Raising a lower bound a few operators at a time: one empty orbital and three lone pairs of thymine with its C8–O9 bond stretched to 1.85 Å

Thymine (C₅H₆N₂O₂, SMILES Cc1c[nH]c(=O)[nH]c1=O, with its heavy atoms numbered from the left), with its C8–O9 bond stretched from 1.21 to 1.85 Å. Its heavy atoms lie in the xy plane. We keep 6 electrons in 4 localized RHF/6-31G orbitals, and freeze the other 60. Filled in the mean field: 1 = pz(N7), 2 = p(O9), 3 = pz(O9). Empty: 4 = pz(C8).

Let a_p and b_p remove an up and a down electron from orbital p, and E_pq = a_p†a_q + b_p†b_q. Then H = Σ h_pq E_pq + ½ Σ (pq|rs) (E_pq E_rs − δ_qr E_ps) is defined by these rounded integrals, with h_pq = h_qp and (pq|rs) = (qp|rs) = (rs|pq). Any others are set to zero. That can drop small repulsion integrals. With that and the rounding, this H is only a model of the active space. Energies are in millihartree.
h11 = −1870, h22 = −2856, h33 = −2833, h44 = −1546, h13 = 6, h14 = −6, h34 = 198
(11|11) = 560, (11|22) = 187, (11|33) = 189, (11|44) = 369, (22|22) = 756, (22|33) = 673, (22|44) = 263, (33|33) = 736, (33|44) = 272, (44|44) = 519
(14|14) = 66, (23|23) = 36, (34|34) = 24
(11|13) = −8, (11|14) = −90, (11|34) = 25, (22|13) = −5, (22|14) = 24, (22|34) = −79, (33|13) = −6, (33|14) = 26, (33|34) = −89, (44|13) = 9, (44|14) = 51, (44|34) = 36
(13|14) = 8, (13|34) = 3, (14|34) = 5, (23|24) = −7

E₀ is the lowest energy of this finite-basis H for N↑ = 3 up and N↓ = 3 down electrons. Write u_p = a_p†a_p and d_p = b_p†b_p for the occupations. ⟨H⟩ is linear in the moments, the expectation values of normal-ordered products, which make up the reduced density matrices (RDMs). As H is real, we can take the state to be real, so that a product and its adjoint have the same moment. We also average every state over exchanging up and down, so that ⟨d1⟩ = ⟨u1⟩ and so on. Minimizing ⟨H⟩ over all values of the moments that meet a chosen set of necessary conditions is a semidefinite program, and gives a lower bound (the variational 2-RDM method, or bootstrap).

The N-representability conditions that we impose are:
- Sum rules: ⟨(N↑ − 3)X⟩ = ⟨(N↓ − 3)X⟩ = 0, where X is 1, a_p†a_q or b_p†b_q.
- Box bounds: a product of occupations has a moment between 0 and 1, and any other moment is within ±0.5.
- ⟨A†A⟩ ≥ 0 for each single operator A that is a product of one or two creators or annihilators.
- The square O†O has ⟨O†O⟩ ≥ 0 for every real combination O of the operators in a chosen basis, so that their moment matrix ⟨A†B⟩ is positive semidefinite. It has a block for each way of changing N↑ and N↓, up to exchanging them: a†a (with b†b and 1), a†b, aa, ba, a†a†, a†b†, a and a†. Complete blocks give the P (pair), Q (hole pair) and G (particle–hole) conditions. With only two holes, Q alone would already be exact.

This H is small enough to diagonalize, so we do that first. To make a trial state, we take the main kets of the exact lowest state, and optimize and round their amplitudes. This trial state, which we don't normalize, gives an upper bound. In its kets, pq creates the singlet pair a_p†b_q† + a_q†b_p†, and pp creates a_p†b_p†.
ψ = 500|11 22 33⟩ − 29|22 33 44⟩ − 9|11 22 44⟩ + 7|14 22 33⟩ + 3|13 22 44⟩ + 2|11 22 34⟩
Its energy is U ≈ −8946.326, and its correlation energy, counted from its first ket, is 4.3. The orbitals hold 1.99, 2.00, 2.00 and 0.01 electrons. By the gap we mean U minus the lower bound, and by a gain or loss a rise or fall of the lower bound. We also solve with complete blocks beforehand, and use that bound and E₀ to judge our progress and decide when to stop.

We start with the operators that act only within orbitals {1, 4}:
Block a†a: 1, u1, a1†a4, a4†a1, u4, d1, b1†b4, b4†b1, d4
Block a†b: a1†b1, a1†b4, a4†b1, a4†b4
Block aa: a4a1
Block ba: b1a1, b4a1, b1a4, b4a4
Block a†a†: a1†a4†
Block a†b†: a1†b1†, a1†b4†, a4†b1†, a4†b4†
Block a: a1, a4
Block a†: a1†, a4†
The bound is then −9855.

At each step we look for single operators or small groups that would rule out the current minimizer, and shortlist them, mainly by cheap estimates that use ψ. We try each candidate by solving again, and keep the one that raises the bound most per operator. Those that we show or work through are picked afterwards: the winner, and a sample that favours large gains and violations. Choices are made before rounding, and ties or very near ties are broken arbitrarily. Gains, losses and computed bounds follow from the rounded gaps, so a very small gain or loss shows as zero. Moments, matrix entries, weights and other diagnostics are each rounded from unrounded values, so they can disagree in the last digits, or show as zero when small. Numbers are computed in floating point unless they are called proved. Proved bounds are rounded outwards, and the windows between them come from the printed numbers, as do percentages. By the minimizer we mean the optimal moments, taken near their analytic centre if they aren't unique.

The dual solution is a certificate: it writes ⟨H⟩ as the bound plus nonnegative terms, such as weighted squares. A term's slack is its value in ψ, so the slacks add up to the gap and show where the bound, or ψ, falls short. In a tight certificate, an operator's square can therefore have a large weight only if the operator nearly annihilates ψ. A certificate's split into squares isn't unique, so squares that we quote in different places can come from different splits.

Step 1. The gap is 909. We try 37 candidates, and show 12.
Slack in each block or other part of the certificate, leaving out any that rounds to zero: box bounds 908, single operators 1.
(a) The minimizer has ⟨d4a3†a4⟩ = −0.5 (0.00 in ψ; coefficient 144 in ⟨H⟩, counting every term with this moment), ⟨a1†b3†b4a4⟩ = −0.5 (−0.01 in ψ; coefficient 20 in ⟨H⟩), ⟨u3⟩ = 1, ⟨u4⟩ = 0.00, ⟨u1u4⟩ = 0 and ⟨u3u4⟩ = 0.00. For O = a1†a4 + u4 + 0.7 b4†b3,
⟨O†O⟩ = [⟨u4⟩ − ⟨u1u4⟩] + ⟨u4⟩ + 0.49[⟨u3⟩ − ⟨u3u4⟩] + 1.4⟨a1†b3†b4a4⟩ + 1.4⟨d4a3†a4⟩ = 0.00 + 0.00 + 0.49 − 0.70 − 0.70 = −0.91, against 0.49 in ψ.
Adding b4†b3 would constrain ⟨d4a3†a4⟩, ⟨d1a3†a4⟩, ⟨u1a3†a4⟩, ⟨a1†b4†b3a4⟩ and ⟨a1†b3†b4a4⟩, whose box-bound terms have slack 152 + 132 + 112 + 10 + 10 = 416. It gains 568.
(b) The minimizer has ⟨a1†b4†b3a4⟩ = −0.5 (0.00 in ψ; coefficient 20 in ⟨H⟩). For O = a3†a4 + b1†b4,
⟨O†O⟩ = [⟨u4⟩ − ⟨u3u4⟩] + [⟨u4⟩ − ⟨u1u4⟩] + 2⟨a1†b4†b3a4⟩ = 0.00 + 0.00 − 1.00 = −1.00, against less than 0.01 in ψ.
Adding a3†a4 would constrain ⟨d4a3†a4⟩, ⟨d1a3†a4⟩, ⟨u1a3†a4⟩, ⟨a1†b4†b3a4⟩ and ⟨a1†b3†b4a4⟩, whose box-bound terms have slack 152 + 132 + 112 + 10 + 10 = 416. It gains 636.
Gains from other candidates: a3†a1 → 219; a4†a3 → 568; b1†b3 → 251; a3†b3 → 30; a3†b4 → 280; b4a3 → 280; b3a4 → 280; a1†b3† → 238; a3†b4† → 222; a4†b3† → 222.
We keep a3†a4, which moves an electron from pz(C8) to pz(O9). Since a3†a4 puts an electron into the nearly full pz(O9), it nearly annihilates ψ, and its square averages to only 0.0004 there. The new certificate has a3†a4 in the square of a3†a4 + 0.46 d4 + 0.019 b1†b4 − 0.75 + …, with weight 526, and its cross terms with a3†a4 supply all of the coefficient 20 of ⟨a1†b4†b3a4⟩ in ⟨H⟩.

In tables, O combines the new operators, and perhaps some already in the basis, so that its square has a negative average at the minimizer.

Step 2. The gap is 272.6. We try 35 candidates, and show 9.
Terms with most slack, taking at most one from each block: 72(0.5 + ⟨a2†b3†b2a3⟩) has 36; 72(0.5 + ⟨a2†b2†b3a3⟩) has 36; 56(0.5 + ⟨d4a1†a3⟩) has 28.
The off-diagonal moments that lower the minimizer's energy most, relative to ψ, are ⟨d3a3†a4⟩ = 0.5 (0.00 in ψ; coefficient −356 in ⟨H⟩), ⟨d3a1†a4⟩ = −0.48 (0.01 in ψ; coefficient 104 in ⟨H⟩) and ⟨u2a1†a4⟩ = −0.48 (0.01 in ψ; coefficient 96 in ⟨H⟩).
The minimizer has ⟨a3†b4†b3a4⟩ = −0.5 (0.00 in ψ; coefficient 48 in ⟨H⟩), ⟨a1†b3†b4a3⟩ = −0.5 (0.00 in ψ; coefficient 12 in ⟨H⟩), ⟨d3a1†a4⟩ = −0.48 (0.01 in ψ; coefficient 104 in ⟨H⟩), ⟨u1d3⟩ = 1.00 and ⟨u3d4⟩ = 0.00. For O = b4a3 + b3a4 + 0.6 b3a1,
⟨O†O⟩ = 2⟨u3d4⟩ + 0.36⟨u1d3⟩ + 2⟨a3†b4†b3a4⟩ + 1.2⟨a1†b3†b4a3⟩ + 1.2⟨d3a1†a4⟩ = 0.00 + 0.36 − 1.00 − 0.60 − 0.58 = −1.82, against 0.38 in ψ.
Adding b3a1, b4a3 and b3a4 would constrain ⟨d4a1†a3⟩, ⟨a3†b4†b3a4⟩, ⟨a1†b1†b4a3⟩, ⟨a1†b3†b1a4⟩ and 2 more, whose box-bound terms have slack 28 + 24 + 16 + 16 + 12 = 96. They gain 91.3, and separately they gain 14.8, 43.5 and 43.5.
Other candidates:
add | O | ⟨O†O⟩ | in ψ | gain
a1†a3 | a1†a3 + b1†b4 | −1.0 | 0.01 | 78.8
a3†a1 | a3†a1 + b1†b4 | −1.0 | <0.01 | 86.9
b1†b3 | a3†a4 + b1†b3 | −1.0 | <0.01 | 84.7
d2 | d2 − 0.9 a1†a4 + 0.9 a3†a4 − 0.6 | −1.6 | 0.16 | 25.9
b3†b1 | a3†a4 + b3†b1 | −1.0 | <0.01 | 90.9
a3†b4 | a1†b1 − a3†b4 | −1.0 | <0.01 | 44.1
b3a4 | b1a4 + b3a4 | −1.0 | <0.01 | 43.5
a4†b3† | a4†b1† + a4†b3† | −1.5 | <0.01 | 58.0
We keep b3†b1, which moves an electron from pz(N7) to pz(O9). Since b3†b1 puts an electron into the nearly full pz(O9), it nearly annihilates ψ, and its square averages to only 0.0004 there. The new certificate has b3†b1 in the square of b1†b4 + 0.39 b3†b1 + 0.16 d1 + 0.06 a1†a4 + …, with weight 721, and its cross terms with b3†b1 supply all of the coefficient 32 of ⟨a1†b1†b4a3⟩ in ⟨H⟩.

Step 3. The gap is 181.7. We try 33 candidates, and show 7.
Slack by part: box bounds 181, a†a 1.
(a) The minimizer has ⟨a1†b4†b3a3⟩ = −0.5 (0.00 in ψ; coefficient 12 in ⟨H⟩), ⟨u1d4⟩ = 0.00, ⟨u3d3⟩ = 1.00 and ⟨a1†b4†b1a4⟩ = 0.00. For O = b4a1 + b1a4 + 0.7 b3a3,
⟨O†O⟩ = 2⟨u1d4⟩ + 0.49⟨u3d3⟩ + 2⟨a1†b4†b1a4⟩ + 2.8⟨a1†b4†b3a3⟩ = 0.00 + 0.49 + 0.00 − 1.40 = −0.91, against 0.49 in ψ.
Adding b3a3 would constrain ⟨a3†b3†b4a4⟩ and ⟨a1†b4†b3a3⟩, whose box-bound terms have slack 23 + 6 = 29. It gains 27.0.
(b) The minimizer has ⟨a2†b2†b4a3⟩ = 0.5 (0.00 in ψ; coefficient −28 in ⟨H⟩) and ⟨d3a3†a4⟩ = 0.5 (0.00 in ψ; coefficient −356 in ⟨H⟩). For A = a2†b2†, B = a3†b3†, C = a3†b4† and D = a4†b3†,
⟨A†A⟩ = 1 − 2⟨u2⟩ + ⟨u2d2⟩ = 0
⟨A†B⟩ = ⟨a2†b2†b3a3⟩ = −0.5, ⟨B†B⟩ = 1 − 2⟨u3⟩ + ⟨u3d3⟩ = 0
⟨A†C⟩ = ⟨a2†b2†b4a3⟩ = 0.5, ⟨B†C⟩ = −⟨a3†a4⟩ + ⟨d3a3†a4⟩ = 0.50, ⟨C†C⟩ = 1 − ⟨u3⟩ − ⟨u4⟩ + ⟨u3d4⟩ = 0.00
⟨A†D⟩ = ⟨a2†b2†b4a3⟩ = 0.5, ⟨B†D⟩ = −⟨a3†a4⟩ + ⟨d3a3†a4⟩ = 0.50, ⟨C†D⟩ = ⟨a3†b4†b3a4⟩ = −0.5, ⟨D†D⟩ = 1 − ⟨u3⟩ − ⟨u4⟩ + ⟨u3d4⟩ = 0.00
So O = A + B − C − D has ⟨O†O⟩ = −6.0, against less than 0.01 in ψ.
Adding a2†b2†, a3†b3†, a3†b4† and a4†b3† would constrain ⟨a2†b2†b3a3⟩, ⟨a3†b4†b3a4⟩, ⟨a3†b3†b4a4⟩, ⟨a2†b2†b4a3⟩ and 2 more, whose box-bound terms have slack 36 + 24 + 23 + 14 + 15 = 112. They gain 123.1.
Gains from other candidates: a2†a3, a3†a2, b2†b3 and b2†b4 → 100.1; a3†a1 → 2.0; d2 → 25.9; b3†b4 → 26.0; a3†b3† → 29.1.
We keep a2†b2†, a3†b3†, a3†b4† and a4†b3†. To see why a3†b3† and a4†b4† go together, note that a3†b3†|11 22 44⟩ = a4†b4†|11 22 33⟩. These kets have amplitudes −9 and 500 in ψ, so they cancel in a3†b3† + 0.018 a4†b4†. Its square averages to 0 in ψ, against 0.00032 for a3†b3† alone. The new certificate has a3†b3† in the square of a3†b3† + 0.05 a2†b2† + 0.03 a4†b4† + …, with weight 696, and its cross terms with a3†b3† supply all of the coefficient 72 of ⟨a2†b2†b3a3⟩ in ⟨H⟩.

Step 4. The gap is 58.6. We try 23 candidates, and show 10.
Terms with most slack: 72(0.5 + ⟨a2†b3†b2a3⟩) has 36; 28(0.5 − ⟨a2†b3†b2a4⟩) has 14.
(a) The minimizer has ⟨a2†b3†b2a3⟩ = −0.5 (0.00 in ψ; coefficient 72 in ⟨H⟩), ⟨u3⟩ = 1.00 and ⟨u2u3⟩ = 1.00. For O = a2†a3 + b2†b3,
⟨O†O⟩ = 2[⟨u3⟩ − ⟨u2u3⟩] + 2⟨a2†b3†b2a3⟩ = 0.00 − 1.00 = −1.00, against 0 in ψ.
Adding a2†a3 and b2†b3 would constrain ⟨a2†b3†b2a3⟩, whose box-bound term has slack 36. They gain 36.0, though neither helps alone.
(b) The minimizer has ⟨u2⟩ = 1, ⟨u2d2⟩ = 1 and ⟨u3d3⟩ = 1.00. For O = a2†b2 − a3†b3,
⟨O†O⟩ = [⟨u2⟩ − ⟨u2d2⟩] + [⟨u3⟩ − ⟨u3d3⟩] + 2⟨a2†b3†b2a3⟩ = 0.00 + 0.00 − 1.00 = −1.00, against less than 0.01 in ψ.
Adding a2†b2 and a3†b3 would constrain ⟨a2†b3†b2a3⟩, whose box-bound term has slack 36. They gain 36.0, and separately they gain 0.0 and 0.0.
Gains from other candidates: u2 → 8.2; u2 and u3 → 8.2; a2†a3, b2†b3 and b2†b4 → 50.3; a3†a1 → 2.0; u3 → 8.2; d2 → 6.2; b3†b4 → 2.1; a2†b3† and a3†b2† → 36.0.
We keep a2†a3 and b2†b3.

Step 5. The gap is 22.57. We try 27 candidates, and show 8.
Slack by part: box bounds 21.9, a†a 0.5, a†b† 0.2.
(a) The minimizer has ⟨a2†b3†b2a4⟩ = 0.5 (0.00 in ψ; coefficient −28 in ⟨H⟩), ⟨u2⟩ = 1, ⟨u4⟩ = 0.01, ⟨u2d2⟩ = 1 and ⟨u3d4⟩ = 0.00. For O = a2†b2 + a3†b4,
⟨O†O⟩ = [⟨u2⟩ − ⟨u2d2⟩] + [⟨u4⟩ − ⟨u3d4⟩] − 2⟨a2†b3†b2a4⟩ = 0.00 + 0.01 − 1.00 = −0.99, against less than 0.01 in ψ.
Adding a2†b2 and a3†b4 would constrain ⟨a2†b3†b2a4⟩, whose box-bound term has slack 14.0. They gain 14.12, and separately they gain 0.00 and 0.12.
(b) The minimizer has ⟨d3a1†a3⟩ = 0.50 (0.00 in ψ; coefficient −24 in ⟨H⟩) and ⟨u3a1†a4⟩ = 0.5 (0.01 in ψ; coefficient 92 in ⟨H⟩). For A = u3, B = a1†a4, C = b3†b1 and D = 1,
⟨A†A⟩ = ⟨u3⟩ = 1.00
⟨A†B⟩ = ⟨u3a1†a4⟩ = 0.5, ⟨B†B⟩ = ⟨u4⟩ − ⟨u1u4⟩ = 0.00
⟨A†C⟩ = ⟨d3a1†a3⟩ = 0.50, ⟨B†C⟩ = ⟨a1†b1†b4a3⟩ = 0.00, ⟨C†C⟩ = ⟨u1⟩ − ⟨u1u3⟩ = 0.00
⟨A†D⟩ = ⟨u3⟩ = 1.00, ⟨B†D⟩ = ⟨a1†a4⟩ = 0.01, ⟨C†D⟩ = ⟨a1†a3⟩ = 0.00, ⟨D†D⟩ = 1
So O = A − 0.9B − 0.9C − 0.6D has ⟨O†O⟩ = −1.6, against 0.15 in ψ.
Adding u3 would constrain ⟨u3a1†a4⟩, whose box-bound term has slack 1.9. It gains 8.15.
(c) The minimizer has ⟨u3⟩ = 1.00, ⟨u2u3⟩ = 1.00 and ⟨u2u4⟩ = 0.01. For O = a2†a4 − b2†b3,
⟨O†O⟩ = [⟨u4⟩ − ⟨u2u4⟩] + [⟨u3⟩ − ⟨u2u3⟩] − 2⟨a2†b3†b2a4⟩ = 0.00 + 0.00 − 1.00 = −1.00, against 0 in ψ.
Adding a2†a4 would constrain ⟨a2†b3†b2a4⟩, whose box-bound term has slack 14.0. It gains 14.25.
Gains from other candidates: u2 → 8.15; a3†a1 → 1.97; b2†b4 → 14.25; b4a2 and b2a3 → 10.91; a2†b3† and a4†b2† → 14.00.
We keep a2†a4, which moves an electron from pz(C8) to p(O9).

Step 6. The gap is 8.32. We try 27 candidates, and show 8.
Slack by part: box bounds 7.8, a†a 0.4, a†b† 0.1.
Terms with most slack: 8.0(0.5 − ⟨d2a1†a4⟩) has 3.9; 4.0(0.5 + ⟨d2a1†a3⟩) has 2.0; 4.0(0.5 − ⟨u3a1†a4⟩) has 1.9.
add | O | ⟨O†O⟩ | in ψ | gain
u2 | u2 − 0.9 b1†b4 + 0.9 b3†b1 − 0.6 | −1.6 | 0.15 | 7.90
u2, u3 | b3†b1 + 0.7 u2 − 0.7 u3 | −1.4 | <0.01 | 7.90
a3†a1 | a3†a1 + a3†a4 | −1.0 | <0.01 | 1.96
u3 | u3 − 0.9 a1†a4 − 0.9 b3†b1 − 0.6 | −1.6 | 0.15 | 7.90
b3†b4 | b3†b1 + b3†b4 | −1.0 | <0.01 | 1.97
a3a1, a4a3 | a4a3 + 0.4 a3a1 | −0.24 | 0.15 | 1.80
a1†a3†, a3†a4† | a1†a3† + a3†a4† | −1.0 | 0 | 2.03
a1†b3† | a1†b3† − a3†b3† | −1.0 | <0.01 | 6.30
We keep u2, which counts the up electrons in p(O9). Note that u2|11 22 33⟩ = |11 22 33⟩. So this ket of ψ is annihilated by u2 − 1. Its square averages to 0 in ψ, against 1.0 for u2 alone. The new certificate has u2 in the square of u2 − 0.75 a3†a4 − 0.56 d4 − 0.68 + …, with weight 192, and its cross terms with u2 supply all of the coefficient −288 of ⟨u2a3†a4⟩ in ⟨H⟩.

If a square averages to −v at the minimizer, forcing it up to zero should raise the bound by about kv²/2, where k is its stiffness. A new operator often gains more than that, since it allows other squares too. One extra solve gives the stiffness of every square: 1/k = gᵀ(∇²Φ)⁻¹g, where g is the gradient of that average with respect to the independent moments, and Φ = −μ Σ log det is the interior-point solver's barrier, summed over the blocks and scalar inequalities, at the central path's point with μ = gap/200. These estimates can be a poor guide, so we leave them out at steps where box bounds account for much of the gap, and out of a step's table, or its set of worked examples, if that has an estimate far above the gap.

Step 7. The gap is 0.423. We try 26 candidates, and show 10.
(a) The minimizer has ⟨a1†b3†b1a4⟩ = −0.006 (0.000 in ψ; coefficient 32 in ⟨H⟩). For A = a1†b3† and B = a4†b1†,
⟨A†A⟩ = 1 − ⟨u1⟩ − ⟨u3⟩ + ⟨u1d3⟩ = 0
⟨A†B⟩ = ⟨a1†b3†b1a4⟩ = −0.0060, ⟨B†B⟩ = 1 − ⟨u1⟩ − ⟨u4⟩ + ⟨u1d4⟩ = 0.000
So O = A + B has ⟨O†O⟩ = −0.012, against 0.0004 in ψ.
Adding a1†b3† would give the enlarged matrix the lowest eigenvalue −0.0068, whose eigenvector's square has stiffness 270, which suggests a gain of 0.006. It gains 0.367.
(b) The minimizer has ⟨a1†b3†b4a4⟩ = −0.029 (−0.006 in ψ; coefficient 20 in ⟨H⟩) and ⟨u1d4⟩ = 0.0019 (0.0006 in ψ). For A = a1†b4, B = a4†b1 and C = a4†b3,
⟨A†A⟩ = ⟨u4⟩ − ⟨u1d4⟩ = 0.0032
⟨A†B⟩ = −⟨a1†b1†b4a4⟩ = 0.0565, ⟨B†B⟩ = ⟨u1⟩ − ⟨u1d4⟩ = 0.99
⟨A†C⟩ = −⟨a1†b3†b4a4⟩ = 0.029, ⟨B†C⟩ = ⟨a1†a3⟩ − ⟨d4a1†a3⟩ = 0.00, ⟨C†C⟩ = ⟨u3⟩ − ⟨u3d4⟩ = 0.99
So O = A − 0.06B − 0.03C has ⟨O†O⟩ = −0.00087, against 0.00058 in ψ.
Adding a4†b3 would give eigenvalue −0.00088 and stiffness 210000, so we expect 0.081. It gains 0.214.
Gains from other candidates: a1†a3 → 0.161; b3†b4 → 0.058; b4†b3 → 0.244; a3†b3 → 0.006; a3†b4 → 0.060; b3a1 and b3a3 → 0.121; b1a3 → 0.006; a3†b1† → 0.367.
We keep a1†b3†, which puts a pair into pz(N7) and pz(O9).

With 11 operators added, the bound is −8946.382 and the gap is 0.056. We stop here, because little is left to gain in this way.

To judge what completing one block would gain, we can add up kv²/2 over the negative eigenvectors that it would have at the last minimizer:
block | lowest eigenvalue | Σ kv²/2 | gain
a†a | −0.00060 | <0.001 | 0.055
a†b | −0.00050 | 0.030 | 0.055
aa | 0.0006 | 0 | 0.000
ba | −0.00017 | 0.007 | 0.019
a†a† | −0.000043 | 0.001 | 0.001
a†b† | −0.00051 | <0.001 | 0.055
Completing every block, which gives all of P, Q and G, would leave a gap of 0.001. Adding the T1 and T2 conditions as well, ⟨O†O + OO†⟩ ≥ 0 for every cubic O, would leave 0.001.

To see which of the first 6 choices still matter, we take each out of the final basis in turn:
operators | gain when added | loss if removed now
a3†a4 | 636 | 176.8
b3†b1 | 90.9 | 9.01
a2†b2†, a3†b3†, a3†b4†, a4†b3† | 123.1 | 123.5
a2†a3, b2†b3 | 36.0 | 50.0
a2†a4 | 14.25 | 14.00
u2 | 7.90 | 1.966

Call an orbital full if it holds over 1.5 electrons in ψ, empty if under 0.5, and otherwise half-full. This is what the bound loses when a whole class of operators is taken out of the basis, leaving aside the constant and any linear operators:
takes electrons from | puts them into | operators | loss
full | full | 7 | 239.0
empty | full | 5 | 202.9
full | empty | 3 | 0.019
empty | empty | 3 | 176.5
empty, full | – | 3 | 0.000
full, full | – | 1 | 0.000
empty, empty | – | 1 | 0.000
– | empty, full | 5 | 64.2
– | full, full | 4 | 99.9
– | empty, empty | 1 | 23.68

The sum-of-squares certificate for the conditions that we chose, rounded to rational numbers and verified in exact arithmetic, proves E₀ ≥ −8946.382. These are some of its main squares:
weight | operator | slack
1390 | a1†b3† + 0.11 a1†b4† − 0.06 a4†b3† + 0.03 a3†b3† + … | 0.0002
1169 | a3†b3† + 0.03 a2†b2† + … | 0.006
1132 | a1†b1† − 0.13 a4†b1† − 0.13 a1†b4† + 0.05 a4†b4† + … | 0.0001
460 | u2 − 0.5 d4 − 0.37 a3†a4 − 0.84 + … | 0.020
199 | a1†b4† + 0.14 a3†b4† + 0.13 a4†b3† + 0.12 a4†b1† + … | 0.0001
183 | d4 + 0.78 a3†a4 − 0.69 u4 − 0.44 b1†b4 + … | 0.025
Note that a1†b1†|22 33 44⟩ = a4†b4†|11 22 33⟩. These kets have amplitudes −29 and 500 in ψ, so they cancel in a1†b1† + 0.058 a4†b4†. Its square averages to 0 in ψ, against 0.0033 for a1†b1† alone.

With the trial state, we have proved −8946.382 ≤ E₀ ≤ −8946.325, a window of 0.057, or 1.3% of ψ's correlation energy. Our earlier diagonalization gave E₀ ≈ −8946.327, so the lower bound is off by 0.055 and the upper by 0.002.